Weighted clusters for the spin-1/2 ring-exchange model on the trellis lattice with centred squares, J = (1, 1, 1, 1), K = 0.3

Spins 1/2 sit on the infinite trellis lattice with centred squares. Its 2D cell has three sites (A1, A2, B), and A1(1,0) is A1 shifted by (1,0) cells. Each cell's nine bonds form four symmetry classes:
class 1, J₁ = 1: A1–A1(1,0), A2–A2(1,0) (making chains)
class 2, J₂ = 1: A1–A2(0,−1), A1–A2(1,−1) (making chains)
class 3, J₃ = 1: A1–A2 (making dimers)
class 4, J₄ = 1: A1–B, A1–B(1,0), A2–B, A2–B(1,0) (spokes, making one-dimensional strands)
H = Σ J Sᵢ·Sⱼ + K Σ R counts each bond once, with K = 0.3 and ħ = 1. Each cell has a term R on the ring A1–A1(1,0)–A2(1,0)–A2. It is the cyclic permutation of the four spins plus its inverse. Bound the ground-state energy per site, e.

Bounds are rounded outwards (lower ones down, upper ones up). Unless stated otherwise, gaps and percentages come from the printed numbers.

Let c₁, c₂, c₃, c₄ be the means of ⟨S·S⟩ over each class and r that of ⟨R⟩ over the rings. Then e = (2/3)c₁ + (2/3)c₂ + (1/3)c₃ + (4/3)c₄ + 0.1 r. One bond has S·S = −3/4, 1/4 at total spin 0, 1, with levels −0.75, 0.25. R lies between −2 and 2. Term by term, e ≥ −3 × 0.75 − (1/3) × 0.6 = −2.4500.

Any state bounds e from above. These repeat a unit along the given cell vectors, perhaps with commuting or disjoint gates on top, so that interval arithmetic can evaluate them on the infinite lattice.
optimized unit | repeated by | e ≤
21 unentangled spins | (3,−1) (1,2) | −0.3260
two 12-site clusters | (4,0) (2,−2) | −0.5787
two 12-site clusters joined by five 4-site gates | (4,0) (2,−2) | −0.5870

For Anderson's cluster bound, spread one cell's total couplings, 2 for c₁, 2 for c₂, 1 for c₃, 4 for c₄ and 0.3 for r, over the matching terms in a cluster, to make an operator W. Averaged over its symmetry copies, ⟨W⟩ = 3e in the ground state, so e ≥ λ/3 for its lowest eigenvalue λ. The weights can be tuned, and other terms added with weights that cancel over equivalent places, since neither changes that average. These are five of 38 clusters tried with tuned weights, each the best trade-off of bound and simplicity in its size range, except IV, picked as a weaker contrast:
I, a class-3 bond with six of its ten neighbours: A1, A2, B, A1(−1,0), A2(−1,0), B(1,0), A1(1,0), A1(−1,1)
II, A1 with its seven neighbours and two further sites: A1, A2, B, B(1,0), A1(1,0), A1(−1,0), A2(0,−1), A2(1,−1), A2(1,0), A2(−1,0)
III, a triangle with its nine neighbours and one further site: A1, A2, B, B(1,0), A1(−1,0), A2(−1,0), B(−1,0), A1(1,0), A2(1,0), A2(0,−1), A1(−1,1), A1(0,1), A2(1,−1)
IV, B with its four neighbours and eight further sites: B, A1, A2, A1(−1,0), A2(−1,0), B(1,0), B(−1,0), A2(0,−1), A1(−1,1), A1(1,0), A2(1,0), A1(−2,0), A2(−2,0)
V, a class-3 bond with its ten neighbours and four further sites: A1, A2, B, B(1,0), A1(1,0), A1(−1,0), A2(1,0), A2(−1,0), B(−1,0), B(2,0), A1(0,1), A2(0,−1), A1(−1,1), A2(1,−1), B(0,1), B(1,−1)

The table has certified lower bounds on e, with the number of free weights in brackets. The gap is from a row's best bound to the best trial state's energy, relative to 0.6120, that state's depth below the infinite-temperature energy 0.025.
cluster | sites | bonds by class | equal weights | tuned weights | added pair terms | added four-site terms | gap | seconds
I | 8 | 3+2+2+7 | −0.9749 | −0.8311 (10) | −0.8120 (15) | −0.7714 (77) | 30% | 0.3
II | 10 | 5+4+3+8 | −0.8194 | −0.7021 (7) | −0.6966 (11) | −0.6806 (76) | 15% | 2
III | 13 | 6+8+3+10 | −0.8222 | −0.6796 (12) | −0.6770 (25) | not run | 15% | 4
IV | 13 | 6+4+4+12 | −0.7998 | −0.7128 (5) | −0.7114 (7) | not run | 20% | 1
V | 16 | 6+8+3+16 | −0.7531 | −0.6760 (6) | −0.6714 (12) | not run | 14% | 23
On V, tuned weights close 46% of the gap from −0.7531 and added pair terms 2.8%. The 10 sites of II beat the 13 of IV by 0.0308.

Number the sites of III from 1 to 13. Each row's terms share its weight evenly.
for | terms | equal weight | mean in a ground state of that W | tuned weight
c₁ | 1–5, 2–6 | 2/3 | −0.160 | 0.977
c₁ | 1–8, 2–9 | 2/3 | −0.204 | 0.804
c₁ | 10–13, 11–12 | 2/3 | −0.648 | 0.219
c₂ | 1–10, 2–11 | 0.5 | −0.001 | 0.908
c₂ | 1–13, 2–12 | 0.5 | −0.022 | 0.832
c₂ | 5–10, 6–11 | 0.5 | −0.173 | 0.183
c₂ | 8–13, 9–12 | 0.5 | −0.222 | 0.077
c₃ | 1–2 | 1/3 | −0.427 | 1.035
c₃ | 5–6 | 1/3 | 0.146 | 0.064
c₃ | 8–9 | 1/3 | 0.018 | −0.099
c₄ | 1–3, 2–3 | 0.8 | −0.021 | 1.58
c₄ | 1–4, 2–4 | 0.8 | −0.104 | 1.487
c₄ | 3–5, 3–6 | 0.8 | −0.427 | 0.4
c₄ | 4–8, 4–9 | 0.8 | −0.379 | 0.266
c₄ | 5–7, 6–7 | 0.8 | −0.415 | 0.267
r | 5–1–2–6 | 0.15 | −1.189 | 0.147
r | 1–8–9–2 | 0.15 | −1.605 | 0.153
Equal weights let c₄ be −0.427 on 3–5 but −0.021 on the equivalent 1–3. Tuning gives these two terms the weights 0.20 and 0.79, and both means become −0.218 in a mixture of the tuned W's lowest states. For total Sᶻ = 1/2, 3/2, 5/2, 7/2, 9/2, W's lowest levels are −2.0389, −2.0386, −2.0386, −2.0246, −1.6776, and no other sector goes below the least of them. With these rounded weights, interval Cholesky factorization proves W ≥ −2.0389, so e ≥ −0.6797. The table's −0.6796 comes from a separate certificate, with the weights tuned to seven decimals.

That optimum still tells apart operators that the lattice makes equivalent. Added terms equalize the sets (a) and (b) in turn, each the best of up to four tried, using four of the 13 further free weights.
set | added terms | mean just before its turn | weight
(a) | S·S on 1–11, 2–10 | −0.037 | 0.03
(a) | S·S on 1–12, 2–13 | −0.018 | 0.066
(a) | S·S on 5–11, 6–10 | −0.107 | −0.03
(a) | S·S on 8–12, 9–13 | −0.122 | −0.066
(b) | S·S on 5–12, 6–13 | −0.005 | 0.028
(b) | S·S on 8–11, 9–10 | −0.041 | −0.028
The 17 earlier weights are now 0.961, 0.842, 0.197, 0.908, 0.842, 0.192, 0.058, 1.06, 0.034, −0.094, 1.531, 1.493, 0.386, 0.341, 0.249, 0.151, 0.149. With this rounding, W ≥ −2.0338, so e ≥ −0.6780, a gain of 0.0017. With unrounded weights, the two steps bring 90% and 10% of the gain. The table's −0.6770 comes from a separate certificate, with all 25 free weights tuned to seven decimals.

The best lower bound is the table's entry for V with added pair terms, whose certificate isn't printed. So −0.6714 ≤ e ≤ −0.5870, which is 0.2610 to 0.3454 below the unentangled state's −0.3260. Diagonalizing 18 sites with periods (3,0) (1,−2) gives an uncertified −0.6107.
uncertified mean | optimum of cluster V | best trial state | difference × coefficient in e
c₁ | −0.1491 | −0.1153 | 0.0225
c₂ | −0.1312 | −0.0295 | 0.0678
c₃ | −0.2109 | −0.2432 | −0.0108
c₄ | −0.2187 | −0.2202 | −0.0020
r | −1.2249 | −1.1589 | 0.0066
The last column adds up to 0.0841, which differs from cluster V's gap of 0.0844 owing to rounding.

Retuning cluster III, without added terms, at other values of K gives these bounds, beside some of its uncertified means:
K | e ≥ | r
−0.3 | −0.6703 | 1.65
−0.1 | −0.5830 | 0.71
0.1 | −0.6061 | −0.91
0.5 | −0.7658 | −1.36
0.7 | −0.8593 | −1.44
1.1 | −1.0600 | −1.57
Used as a trial state at another K, the original ground state has energy e + ((1/3)r)(K − 0.3), which can't be below that row's bound. Since e ≤ −0.5870, K = 1.1 gives r ≥ (−1.0600 + 0.5870)/(4/15) ≥ −1.774 and K = −0.1 gives r ≤ (−0.5830 + 0.5870)/(−2/15) ≤ −0.030.